How small can Xe²²⁺ be?

Xe²²⁺ (germanium-like xenon) has 32 electrons and a fixed nucleus, with H = Σᵢ(−½∇ᵢ² − 54/rᵢ) + W (continuum, nonrelativistic, atomic units), where W sums 1/rᵢⱼ over 496 pairs. What do bounds on energies prove about ⟨Σrᵢ⟩, ⟨Σrᵢ²⟩ and ⟨Σ1/rᵢ²⟩ in an exact ground state, of energy E?

Bounds are rounded outwards (lower ones down, upper ones up), as are the two percentages that pin ⟨Σ1/rᵢ²⟩. The gap and percentages come from the printed numbers.

The Hartree–Fock determinant [Ar] 3d¹⁰ 4s² 4p² ³P gives E ≤ −7018. So for an observable A and any number t, a lower bound L on H + tA gives, in the ground state, t⟨A⟩ ≥ L − E ≥ L + 7018. Smearing the 32 electrons to Gaussians of width s lowers their repulsion, and their difference from a screening charge (charges q shaped like exp(−r²/a²)) has a positive Coulomb energy. Dropping that square gives Onsager's inequality W ≥ Σᵢu(rᵢ) − D, with u(r) = maxₛ[Σq erf(r/√(a² + s²))/r − 1/(√(2π)s)] and D = ΣΣqq′/√(π(a² + a′²)). That leaves independent electrons, whose lowest levels we add up. At t = 0, (q, a) = (1.8, 0.028), (5.8, 0.08), (16.6, 0.22), (7.7, 0.5) gives D ≤ 1910.81 (the unrounded sum of self-energies near 46.2, 168, 500, 47.3 and cross terms near 139, 152, 31.2, 464, 99.5, 264). At a few radii, with one term for each Gaussian and the smeared electron's self-energy last, adding the terms as rounded:

r | best s | u(r) | screened charge 54 − ru
0.02 | 0.020 | 53 + 78 + 85 + 17 − 20 = 213 | 49.7
0.05 | 0.029 | 33.1 + 68.9 + 83.0 + 17.3 − 13.8 = 188.5 | 44.6
0.1 | 0.045 | 17.9 + 50.8 + 78.2 + 17.1 − 8.9 = 155.1 | 38.5
0.2 | 0.075 | 9.0 + 28.7 + 64.4 + 16.3 − 5.3 = 113.1 | 31.4
0.5 | 0.18 | 3.60 + 11.60 + 32.77 + 12.58 − 2.22 = 58.33 | 24.8
1 | 0.42 | 1.80 + 5.79 + 16.55 + 7.47 − 0.95 = 30.66 | 23.3
2 | 0.91 | 0.90 + 2.89 + 8.28 + 3.83 − 0.44 = 15.46 | 23.1

Lower bounds on the filled levels of −½∇² − 54/r + u are 1s² −1251.97, 2s² −214.11, 2p⁶ −204.19, 3s² −63.34, 3p⁶ −58.99, 3d¹⁰ −50.78, 4s² −27.79, 4p² −26.04, so E ≥ −5253.38 − 1910.81 ≥ −7165. That gap, 147 or 2.1% of the upper bound's size, gets divided by t, so t can't be small, while a large t distorts the atom.

The virial theorem puts the kinetic energy at T ≤ 7165. Hardy's inequality gives ⟨Σ1/rᵢ²⟩ ≤ 8T ≤ 57320. Filling oscillator shells, 2 × 1.5 + 6 × 2.5 + 12 × 3.5 + 12 × 4.5 = 114, gives ⟨Σrᵢ²⟩ ≥ 114²/2T ≥ 0.90. Filling hydrogenic ones gives ⟨Σ1/rᵢ⟩ ≤ 2√((2/2 + 8/8 + 18/18 + 4/32)T) ≤ 300, so ⟨Σrᵢ⟩ ≥ 32²/300 ≥ 3.41. Adding tA to the one-electron potential, and refitting the screening, gives, around the best t:

A | t | L | ⟨A⟩
Σ1/rᵢ² | −0.015 | −7404 | ≤ 25734
Σ1/rᵢ² | −0.03 | −7682 | ≤ 22134
Σ1/rᵢ² | −0.07 | −8736 | ≤ 24543
Σ1/rᵢ² | 0.03 | −6767 | ≥ 8366
Σ1/rᵢ² | 0.07 | −6352 | ≥ 9514
Σ1/rᵢ² | 0.15 | −5748 | ≥ 8466
Σrᵢ | 100 | −6387 | ≥ 6.31
Σrᵢ | 200 | −5716 | ≥ 6.51
Σrᵢ | 500 | −3943 | ≥ 6.15
Σrᵢ² | 150 | −6769 | ≥ 1.66
Σrᵢ² | 300 | −6489 | ≥ 1.76
Σrᵢ² | 700 | −5875 | ≥ 1.63

With the term 300r², (q, a) = (1.7, 0.027), (5.2, 0.075), (18.1, 0.2), (7, 0.3) gives D ≤ 2273.48 and, per electron, the lower bounds 1s² −1232.23, 2s² −193.31, 2p⁶ −183.88, 3s² −27.29, 3p⁶ −24.56, 3d¹⁰ −20.58, 4f⁴ 36.89, so H + tA ≥ −4214.54 − 2273.48 ≥ −6489. Hence ⟨Σrᵢ²⟩ ≥ (−6489 + 7018)/300 ≥ 1.76. Compared with t = 0, this filling has 4 more in 4f, with 2 fewer in 4s and 2 fewer in 4p.

With the term 200r, (q, a) = (1.6, 0.027), (5.2, 0.073), (16.8, 0.19), (8.4, 0.29) gives D ≤ 2314.44 and, per electron, the lower bounds 1s² −1224.17, 2s² −172.59, 2p⁶ −165.24, 3s² 2.61, 3p⁶ 4.79, 3d¹⁰ 7.89, 4f⁴ 67.77, so H + tA ≥ −3401.02 − 2314.44 ≥ −5716. Hence ⟨Σrᵢ⟩ ≥ (−5716 + 7018)/200 ≥ 6.51.

The term −0.03/r² lowers the effective l of s states to √(¼ − 0.06) − ½ = −0.064. Then (q, a) = (1.7, 0.025), (6, 0.077), (16.8, 0.22), (7.4, 0.5) gives D ≤ 1948.02 and, per electron, the lower bounds 1s² −1450.98, 2s² −233.40, 2p⁶ −208.58, 3s² −67.19, 3p⁶ −59.76, 3d¹⁰ −50.95, 4s² −28.92, 4p² −26.28, so H + tA ≥ −5733.08 − 1948.02 ≥ −7682. Hence ⟨Σ1/rᵢ²⟩ ≤ (−7682 + 7018)/(−0.03) ≤ 22134.

For comparison, per electron in the determinant's (not canonical) orbitals:

subshell | ⟨1/r²⟩ | ⟨r⟩ | ⟨r²⟩
1s | 5737 | 0.0281 | 0.00106
2s | 616 | 0.121 | 0.0171
2p | 205 | 0.103 | 0.0128
3s | 128 | 0.315 | 0.113
3p | 42.3 | 0.305 | 0.108
3d | 23.7 | 0.275 | 0.0888
4s | 36.1 | 0.664 | 0.494
4p | 11.9 | 0.672 | 0.508
sum over all 32 | 14779 | 8.80 | 3.88

So ⟨Σ1/rᵢ²⟩, of which 1s supplies 78%, is pinned between 64% and 150% of the determinant's value. The bound on ⟨Σrᵢ⟩ reaches 74% (from T alone, 39%), and that on ⟨Σrᵢ²⟩, of which 4p supplies 26%, reaches 45% (from T alone, 23%). Neither gets an upper bound, since for t < 0 the energy is unbounded below.